Free energy of the spin-½ Heisenberg ferromagnet in a field on the diamond lattice at T = 3

The infinite diamond lattice has sites A and B in each cell (x,y,z). The bonds are A–B, A–B(−1,0,0), A–B(0,−1,0), A–B(0,0,−1) and their translates, where a bare letter means cell 0. Each site has Pauli matrices σ = (X, Y, Z), and H is the sum of −σᵢ·σⱼ over bonds and −4 Zᵢ over sites. Bound f = −T ln tr e^(−H/T) per site.

Bounds are rounded outwards (lower ones down, upper ones up). Gaps and their scale Δ come from the printed numbers, and Δ is rounded up.

Cover the lattice with copies of a tile of N sites. The product of their Gibbs states gives Nf ≤ −T ln tr e^(−H_tile/T) + ⟨cut bonds⟩ (Gibbs–Bogoliubov). For a lower bound, put bonds related by H's symmetries in one class, and divide each coupling in the tile by the share of its class that the tiles keep. H is then the mean of that tiling's symmetric images, and as f is concave in H, Nf is at least the scaled tile's free energy.

The tile 1 = A, 2 = B has these levels, with Sᶻ = ΣZᵢ/2.
total spin 0: 3
total spin 1: −1
These are without the field, which adds −8 Sᶻ.
The trace is e^(3) + e^(1/3) + e^(−1) + e^(−7/3) ≈ 21.946, and the cut bonds add −2.4887, so f ≤ −5.8772. Scaling 1–2 by 4 makes the trace e^(4) + e^(4/3) + e^(−4/3) + e^(−4) ≈ 58.674, so f ≥ −6.1080.

The tile 1 = B(0,0,−1), 2 = A, 3 = B, 4 = A(0,0,1), repeated by (1,0,0), (0,1,0) and (0,0,2), has these levels.
total spin 0: 3 − 2√3, 3 + 2√3
total spin 1: 1 − 2√2, 1, 1 + 2√2
total spin 2: −3
These are without the field, which adds −8 Sᶻ.
The trace is e^(19/3) + e^(11/3) + e^(3.28) + e^(7/3) + e^(1.39) + … ≈ 650.19, and the cut bonds add −4.2757, so f ≤ −5.9268. Scaling 1–2, 2–3, 3–4 by 8/3 makes the trace e^(8) + e^(16/3) + e^(4.29) + e^(8/3) + e^(16/9) + … ≈ 3290.5, so f ≥ −6.0741.

The tile 1 = B(0,−1,0), 2 = A, 3 = B, 4 = A(0,−1,1), 5 = B(0,−1,1), 6 = A(0,0,1), repeated by (1,0,0), (0,3,0) and (0,1,1), has these levels.
total spin 0: 4 − 2√13, 2 (×2), 6, 4 + 2√13
total spin 1: 1 − √17 (×2), −2, 4 − 2√5, 4 (×2), 1 + √17 (×2), 4 + 2√5
total spin 2: −4 (×2), 0 (×2), 2
total spin 3: −6
These are without the field, which adds −8 Sᶻ.
The trace is e^(10) + e^(22/3) + 2e^(20/3) + 2e^(16/3) + 2e^(14/3) + … ≈ 26074.2, and the cut bonds add −5.32834, so f ≤ −5.9724. Scaling 1–2, 2–3, 1–4, 4–5, 3–6, 5–6 by 2 makes the trace e^(12) + e^(28/3) + 2e^(8) + e^(20/3) + 4e^(16/3) + … ≈ 182159, so f ≥ −6.0564.

These are the bounds from the most compact tiles found, with times that leave out that search.
N | bonds kept | f ≥ | f ≤ | time
2 | 1 of 4 | −6.1080 | −5.8772 | 0.01 s
4 | 3 of 8 | −6.0741 | −5.9268 | 0.02 s
6 | 6 of 12 | −6.0564 | −5.9724 | 0.03 s
10 | 11 of 20 | −6.0523 | −5.9821 | 0.3 s
12 | 14 of 24 | −6.0519 | −5.9818 | 3 s

Now order the sites by z, then y, then x, then letter. Give each a shield, a few earlier sites, and let h be its bonds to earlier sites plus its field. By strong subadditivity, f is at least the mean over sites of ⟨h⟩ − T[S(site and shield) − S(shield)]. Each term alone is at least −T ln λmax(R), where R is e^(−h/T) traced over the site.
A has the earlier neighbours B(−1,0,0), B(0,−1,0), B(0,0,−1), and R has eigenvalues 2.802, 3.390 (×2), 4.868, 5.615 (×2), 7.520, 10.86. Its shield then grows by B(1,−1,0), B(0,1,−1).
B has the earlier neighbour A, and R has eigenvalues 3.390, 5.615. Its shield then grows by B(1,−1,0), B(0,1,−1), B(1,0,−1), B(−1,0,0).
So −(3/2) ln(10.86 × 5.615) gives f ≥ −6.17. The Markov entropy decomposition instead minimizes that mean over density matrices that agree wherever their images under H's symmetries overlap, with shields grown to k sites. Its gap to the best tiling's f ≤ −5.9821 is given relative to Δ = 3.96, the most that the best lower bound lets f lie below −T ln 2.
k | unknown averages | f ≥ | gap/Δ | time
1 | 15 | −6.0480 | 1.7% | 0.1 s
2 | 21 | −6.0396 | 1.5% | 0.1 s
3 | 42 | −6.0379 | 1.4% | 0.3 s
4 | 208 | −6.0348 | 1.3% | 2 s
5 | 801 | −6.0340 | 1.3% | 11 s

These are some uncertified averages in the density matrices that attain those bounds, with a dash where none of them holds the sites.
average | k = 1 | k = 2 | k = 5
⟨XX⟩ on A, B | 0.024 | 0.019 | 0.013
⟨ZZ⟩ on A, B | 0.936 | 0.947 | 0.955
⟨Z⟩ on A | 0.967 | 0.973 | 0.977
⟨ZZ⟩ on B(−1,0,0), B(0,−1,0) | 0.936 | 0.947 | 0.954
⟨ZZ⟩ on A, B(1,−1,0) | – | 0.947 | 0.954

For comparison, the high-temperature series −T ln 2 − 11T⁻¹ − 30T⁻² − (217/6)T⁻³ is no bound. It is set beside the bounds on f here.
T | k = 4 ≥ | tiles ≤ | series
12 | −9.444 | −9.346 | −9.464
6 | −6.565 | −6.429 | −6.993
3 | −6.035 | −5.982 | −10.419
3/2 | −6.001 | −5.997 | −32.422
3/4 | −6.001 | −5.999 | −154.248